Pairing of 20 active neutrons in orbits of a spherical Nilsson potential: quasi-spin bounds

Above a frozen core, the model keeps six levels (0p1/2, 0d5/2, 1s1/2, 0d3/2, 0f7/2, 1p3/2) at ε = 0, 5.9, 7.8, 8.3, 13.1, 15.7 MeV, with room for Ω = 1, 3, 1, 2, 4, 2 time-reversed pairs. All 20 neutrons are paired (seniority 0). With p_j pairs in level j, and S₊ = Σ S_j₊ creating a pair in any state,
H = 11.8 p₂ + 15.6 p₃ + 16.6 p₄ + 26.2 p₅ + 31.4 p₆ − G S₊S₋, G = 0.6 MeV.
Bound the lowest energy E in this sector.

Bounds are rounded outwards (lower ones down, upper ones up), and the terms that go into them to the safe side. Gaps come from the printed numbers, unless stated otherwise.

The levels are quasi-spins 1/2, 3/2, 1/2, 1, 2, 1, with S_j₊S_j₋ = p_j(Ω_j − p_j + 1). The Fermi sea p = (1, 3, 1, 2, 3, 0) gives E ≤ 162.8 − 0.6·(1·1 + 3·1 + 1·1 + 2·1 + 3·2) = 155. The total quasi-spin is ≤ 13/2, so its Casimir gives S₊S₋ ≤ 10·4 = 40 and E ≥ 162.8 − 0.6·40 = 138.8. The state φ that attains 40 fills each level to 10/13, and has energy (10/13)·251.8 − 24 ≤ 169.693.

Schur complement. The state φ draws 10 of 13 places without replacement, so its energy variance is (10·3/12)·[5929.88/13 − (251.8/13)²] ≤ 202.4438. Orthogonal to φ the quasi-spin is ≤ 11/2, so S₊S₋ ≤ 9·3 and H ≥ 162.8 − 0.6·27 = 146.6. With φ's energy rounded down, the lower root of (169.6923 − E)(146.6 − E) = 202.4438 gives E ≥ 139.822.

Hole pairs as bosons. The full levels have Σ 2ε_jΩ_j = 251.8, and S₊S₋ = S₋S₊ + 7. Since Ω_j − p_j ≥ S_j₋S_j₊/Ω_j, Cauchy–Schwarz shows that each of the 3 missing pairs takes away at most z, for any z > 31.4 with G Σ Ω_j/(z − 2ε_j) ≤ 1. At z = 33.8714 that sum is 0.6·(1/33.8714 + 3/22.0714 + 1/18.2714 + 2/17.2714 + 4/7.6714 + 2/2.4714) < 1, so E ≥ 251.8 − 4.2 − 3·33.8714 ≥ 145.985.

Cauchy–Schwarz. Here the hole ordering S₊S₋ = S₋S₊ + 7 does better. With weights w = 0.0191, 0.0918, 0.038, 0.0811, 0.4511, 0.3189 of sum 1, S₋S₊ ≤ Σ S_j₋S_j₊/w_j, so H ≥ Σ f_j(p_j) − 4.2 with convex f_j:
f₁ = −(0.6/0.0191)(p + 1)(1 − p), increments 31.414
f₂ = 11.8 p − (0.6/0.0918)(p + 1)(3 − p), increments 5.264, 18.336, 31.408
f₃ = 15.6 p − (0.6/0.038)(p + 1)(1 − p), increments 31.389
f₄ = 16.6 p − (0.6/0.0811)(p + 1)(2 − p), increments 16.600, 31.397
f₅ = 26.2 p − (0.6/0.4511)(p + 1)(4 − p), increments 23.540, 26.200, 28.860, 31.520
f₆ = 31.4 p − (0.6/0.3189)(p + 1)(2 − p), increments 31.400, 35.163
The 10 smallest increments end at 31.408 (next: 31.414) and give p = (0, 3, 1, 2, 3, 1), so E ≥ −31.4137 + 35.4 + 15.6 + 33.2 + 73.2796 + 27.637 − 4.2 ≥ 149.502.

Barta. No off-diagonal element of H is positive, so E is at least the least local energy Hψ/ψ of any ψ > 0. With the amplitude Π x_j^p_j on each placement of the 10 pairs, Hψ/ψ = Σ 2ε_j p_j − G[10 + (Σ p_j/x_j)(Σ (Ω_j − p_j) x_j)]. For x = 1, 0.642, 0.526, 0.5, 0.213, 0.078, the five lowest of the 42 fillings p and the highest are
(1, 0, 1, 2, 4, 2): 216.4 − 0.6·(10 + 51.3216·1.926) ≥ 151.092
(0, 1, 1, 2, 4, 2): 228.2 − 0.6·(10 + 51.8792·2.284) ≥ 151.104
(1, 2, 1, 0, 4, 2): 206.8 − 0.6·(10 + 50.4368·1.642) ≥ 151.109
(1, 3, 1, 2, 3, 0): 162.8 − 0.6·(10 + 25.6586·0.369) ≥ 151.119
(1, 3, 1, 2, 1, 2): 173.2 − 0.6·(10 + 41.9099·0.639) ≥ 151.131
(0, 3, 1, 2, 4, 0): 189 − 0.6·(10 + 29.3534·1.156) ≥ 162.640
So E ≥ 151.092.

The projected BCS state (S₁₊ + 0.61 S₂₊ + 0.48 S₃₊ + 0.45 S₄₊ + 0.14 S₅₊ + 0.05 S₆₊)¹⁰|0⟩/10! has a squared norm of about 2.42×10⁻⁸, the t¹⁰ coefficient of (1 + t) (1 + 0.3721 t)³ (1 + 0.2304 t) (1 + 0.2025 t)² (1 + 0.0196 t)⁴ (1 + 0.0025 t)². It has ⟨p⟩ ≈ 0.993, 2.95, 0.971, 1.93, 2.81, 0.341 and, from unrounded values, Σ 2ε_j⟨p_j⟩ ≤ 166.4633 and ⟨S₊S₋⟩ ≥ 23.79548, so E ≤ 166.4633 − 0.6·23.79548 ≤ 152.1861. Barta's least and greatest local energies Hψ/ψ for a converged ψ > 0 (42 components, 20 ms) give 152.1434 ≤ E ≤ 152.1435, with ⟨p⟩ ≈ 0.993, 2.95, 0.972, 1.94, 2.82, 0.334. That upper bound is a gain of 2.8565 MeV on the sea, of which this projected state misses 1.5%.

The column G = 0.6 gives the gap from each lower bound above to 152.1435, as a share of that gain. The other two use their own gains, and retuned, unrounded bounds.
method | G = 0.15 | G = 0.6 | G = 2.4 | time
Casimir | 2948% | 467% | 62% | <1 ms
Schur | 5862% | 431% | 20% | <1 ms
bosons | 253% | 216% | 39% | 0.2 s
Cauchy–Schwarz | 646% | 92% | 38% | 0.3 s
Barta | 167% | 37% | 2.2% | 60 ms